24 spin-polarized electrons in a three-dimensional parabolic dot

N = 24 spin-polarized electrons have H = Σ½(pᵢ² + rᵢ²) + ΣV(rᵢⱼ) on ℝ³, in oscillator units, with V = 1/r for each of 276 pair distances r. This is Hooke's atom with ω = 1 in atomic units. E is the ground-state energy.

Bounds are rounded outwards (lower ones down, upper ones up), and the constants in the Onsager bound in the safe direction. Gaps come from the printed numbers.

Filling shells gives 1 × 1.5 + 3 × 2.5 + 6 × 3.5 + 10 × 4.5 + 4 × 5.5 = 97 for V = 0, of which 95.5 is internal. Keeping fractions x of the internal kinetic energy and y of the trap leaves 95.5√(xy).

Tangent: convexity in r² gives 1/r ≥ 3/(2 × 3.5) − r²/(2 × 3.5³). Over 276 pairs that uses 24 × 1/3.5³ = 0.559767 of the trap, so E ≥ 1.5 + 95.5√0.440233 + 414/3.5, at least 183.15.

Pairs: give them 0.1 of the kinetic energy and 0.6 of the trap, as 0.2p²/24 + 0.6r²/48 + 1/r each. Its levels are certified to be at least 0.4578 in odd states. So E ≥ 1.5 + 95.5√(0.9 × 0.4) + 276 × 0.4578 ≥ 185.15. Giving them everything, as Hall and Post do, yields 171.15.

Onsager: centre a countercharge 24 on the centre of mass, ρ = 0, filling a ball of radius 3.45. Its potential is at least 36(1 − ρ²/35.7075)/3.45, and its self-energy is 345.6/3.45. Spreading each electron in a ball of radius 3.45/∛24 costs at most 0.9∛24/3.45. As field energy is positive, ΣV + 0.58446 × ½Σρᵢ² ≥ 1 × (150.260 − 18.060) up to rounding, so E ≥ 1.5 + 95.5√0.41554 + 132.200, at least 195.26.

From above, average the C(15, 4) determinants of least quanta at internal frequency Ω. By relative quanta q, with 1/r in units of √(Ω/2π):
q | pairs | ⟨1/r⟩ | product
1 | 879/8 | 4/3 | 146.500
3 | 885/8 | 1 | 110.625
5 | 393/8 | 5/6 | 40.938
7 | 51/8 | 35/48 | 4.648
The sum is 302.711, so the energy is 1.5 + 47.75(Ω + 1/Ω) + 120.764√Ω, and Ω = 0.62 gives E ≤ 203.22.

Relative to the shift 203.22 − 97, the gaps are 19% for the tangent, 17% for pairs and 7.5% for Onsager, so 195.26 ≤ E ≤ 203.22.

For other N:
N | free | tangent point | tangent bound | radius | Onsager | Ω | upper
12 | 39 | 3 | 62.45 | 2.95 | 64.41 | 0.71 | 67.61
23 | 91.5 | 3.5 | 171.20 | 3.4 | 182.18 | 0.62 | 189.69
25 | 102.5 | 3.55 | 195.34 | 3.45 | 208.64 | 0.61 | 217.05
48 | 242 | 4.2 | 547.06 | 4.1 | 601.46 | 0.53 | 620.43